A sum of squares for the transverse-field Ising model on a sawtooth ring of four triangles

Each site has a spin ½ with Pauli matrices X, Y, Z, and a string is a product of these. Enclose the lowest eigenvalue E₀ of
  (a) H = −3Z₁Z₂ − Z₁Z₃ − Z₁Z₇ − 3Z₁Z₈ − 3Z₂Z₃ − 3Z₃Z₄ − Z₃Z₅ − 3Z₄Z₅ − 3Z₅Z₆ − Z₅Z₇ − 3Z₆Z₇ − 3Z₇Z₈ − 5X₁ − 5X₂ − 5X₃ − 5X₄ − 5X₅ − 5X₆ − 5X₇ − 5X₈
  (b) H = −2Z₁Z₂ − 3Z₁Z₃ − 3Z₁Z₇ − 4Z₁Z₈ − 4Z₂Z₃ − 2Z₃Z₄ − 3Z₃Z₅ − 4Z₄Z₅ − 2Z₅Z₆ − 3Z₅Z₇ − 4Z₆Z₇ − 2Z₇Z₈ − X₁ − X₂ − X₃ − X₄ − X₅ − X₆ − X₇ − X₈

Bounds are rounded outwards (lower ones down, upper ones up). Unless stated otherwise, percentages come from the rounded numbers as printed.

(a) Giving each term its own lowest eigenvalue, E₀ ≥ −68. The aim is to write the energy as a constant plus squares A†A, whose means cannot be negative. H is unchanged by the site permutations (1 3 5 7)(2 4 6 8) and (1 3)(4 8)(5 7). Average the ground state over the group that these generate, and write ≃ between operators that then have equal means. Then H ≃ −24Z₁Z₂ − 4Z₁Z₃ − 20X₁ − 20X₂. In A†A, two strings with real coefficients leave a cross term only if they commute, and a relative factor i reverses that. Take
  A₁ = 8 − 5Z₅Z₆ − Z₆Z₇ − 6X₆ + 2iY₅Z₆
    A₁†A₁ = 130 − 80Z₅Z₆ − 16Z₆Z₇ − 96X₆ + 10Z₅Z₇ − 20X₅ − 24Y₅Y₆ ≃ 130 − 96Z₁Z₂ − 96X₂ + 10Z₁Z₃ − 20X₁ − 24Y₁Y₂
  A₂ = 6 − 2Z₁Z₇ − 2Z₁Z₈ − 5X₁ − 2iZ₁Y₂
    A₂†A₂ = 73 − 24Z₁Z₇ − 24Z₁Z₈ − 60X₁ + 8Z₇Z₈ + 20Y₁Y₂ ≃ 73 − 24Z₁Z₃ − 16Z₁Z₂ − 60X₁ + 20Y₁Y₂
Let W = 5A₁†A₁ + 6A₂†A₂, and compare it with the energy term by term:
operator | coefficient in W | in 24H
Z₁Z₂ | 5·(−96) + 6·(−16) = −576 | −576
Z₁Z₃ | 5·10 + 6·(−24) = −94 | −96
X₁ | 5·(−20) + 6·(−60) = −460 | −480
X₂ | 5·(−96) = −480 | −480
Y₁Y₂ | 5·(−24) + 6·20 = 0 | 0
1 | 5·130 + 6·73 = 1088 | 0
So 24H ≃ W − 1088 − 2Z₁Z₃ − 20X₁. As ⟨W⟩ ≥ 0 and no string's mean exceeds 1 in size, E₀ ≥ (−1088 − 2 − 20)/24 = −185/4 = −46.25.

For an upper bound, take these blocks side by side (unnormalized, with Z = 1 on ↑):
  2|↑↑⟩ + 3|↑↓⟩ + 3|↓↑⟩ + 7|↓↓⟩ on sites 1 and 8, with ⟨X₁⟩ = ⟨X₈⟩ = 54/71, ⟨Z₁⟩ = ⟨Z₈⟩ = −45/71, ⟨Z₁Z₈⟩ = 35/71
  2|↑↑⟩ + 3|↑↓⟩ + 3|↓↑⟩ + 7|↓↓⟩ on sites 2 and 3, with ⟨X₂⟩ = ⟨X₃⟩ = 54/71, ⟨Z₂⟩ = ⟨Z₃⟩ = −45/71, ⟨Z₂Z₃⟩ = 35/71
  2|↑↑⟩ + 3|↑↓⟩ + 3|↓↑⟩ + 7|↓↓⟩ on sites 4 and 5, with ⟨X₄⟩ = ⟨X₅⟩ = 54/71, ⟨Z₄⟩ = ⟨Z₅⟩ = −45/71, ⟨Z₄Z₅⟩ = 35/71
  2|↑↑⟩ + 3|↑↓⟩ + 3|↓↑⟩ + 7|↓↓⟩ on sites 6 and 7, with ⟨X₆⟩ = ⟨X₇⟩ = 54/71, ⟨Z₆⟩ = ⟨Z₇⟩ = −45/71, ⟨Z₆Z₇⟩ = 35/71
A term's mean is the product of its parts' means in the blocks. This gives ⟨H⟩ = −3·(−45/71)·(−45/71) − (−45/71)·(−45/71) − (−45/71)·(−45/71) − 3·(35/71) − 3·(35/71) − 3·(−45/71)·(−45/71) − (−45/71)·(−45/71) − 3·(35/71) − 3·(−45/71)·(−45/71) − (−45/71)·(−45/71) − 3·(35/71) − 3·(−45/71)·(−45/71) − 5·(54/71) − 5·(54/71) − 5·(54/71) − 5·(54/71) − 5·(54/71) − 5·(54/71) − 5·(54/71) − 5·(54/71) ≤ −42.7653.

Hence −46.25 ≤ E₀ ≤ −42.7653, a gap of 8.1% of the trial energy's depth below the spectrum's mean (at 0). Numerically (uncertified) E₀ ≈ −44.6502, so the upper bound has 54% of the slack. Of the unrounded lower bound's slack in the ground state, in shares rounded to add up, the squares in turn hold 20%, 68%, and the leftover terms 12%.

(b) Term by term, E₀ ≥ −44. H is unchanged by the site permutation (1 3 5 7)(2 4 6 8). Average the ground state over the group that this generates, and write ≃ between operators that then have equal means. Then H ≃ −8Z₁Z₂ − 12Z₁Z₃ − 16Z₁Z₈ − 4X₁ − 4X₂. Take
  A₁ = 5 − 5Z₂Z₃ − X₂
    A₁² = 51 − 50Z₂Z₃ − 10X₂ ≃ 51 − 50Z₁Z₈ − 10X₂
  A₂ = 5 − 2Z₃Z₄ − 3Z₃Z₅ − X₃
    A₂² = 39 − 20Z₃Z₄ − 30Z₃Z₅ − 10X₃ + 12Z₄Z₅ ≃ 39 − 20Z₁Z₂ − 30Z₁Z₃ − 10X₁ + 12Z₁Z₈
Let W = 2A₁² + 2A₂²:
operator | in W | in 5H
Z₁Z₂ | 2·(−20) = −40 | −40
Z₁Z₃ | 2·(−30) = −60 | −60
Z₁Z₈ | 2·(−50) + 2·12 = −76 | −80
X₁ | 2·(−10) = −20 | −20
X₂ | 2·(−10) = −20 | −20
1 | 2·51 + 2·39 = 180 | 0
So 5H ≃ W − 180 − 4Z₁Z₈. Thus E₀ ≥ (−180 − 4)/5 = −184/5 = −36.8.

For an upper bound, take the uniform mixture with Z₁Z₃ = Z₂Z₃ = Z₃Z₅ = Z₄Z₅ = Z₅Z₇ = Z₆Z₇ = Z₁Z₈ = 1. Only products of the fixed strings have nonzero means, so ⟨Z₁Z₂⟩ = ⟨Z₁Z₇⟩ = ⟨Z₃Z₄⟩ = ⟨Z₅Z₆⟩ = ⟨Z₇Z₈⟩ = 1, ⟨X₁⟩ = ⟨X₂⟩ = ⟨X₃⟩ = ⟨X₄⟩ = ⟨X₅⟩ = ⟨X₆⟩ = ⟨X₇⟩ = ⟨X₈⟩ = 0. This gives ⟨H⟩ = −2 − 3 − 3 − 4 − 4 − 2 − 3 − 4 − 2 − 3 − 4 − 2 = −36.

Hence −36.8 ≤ E₀ ≤ −36, a gap of 2.2% of the trial energy's depth below the spectrum's mean (at 0). Numerically E₀ ≈ −36.4995, so the upper bound has 62% of the slack. The squares hold 27%, 68%, and the leftover terms 5%.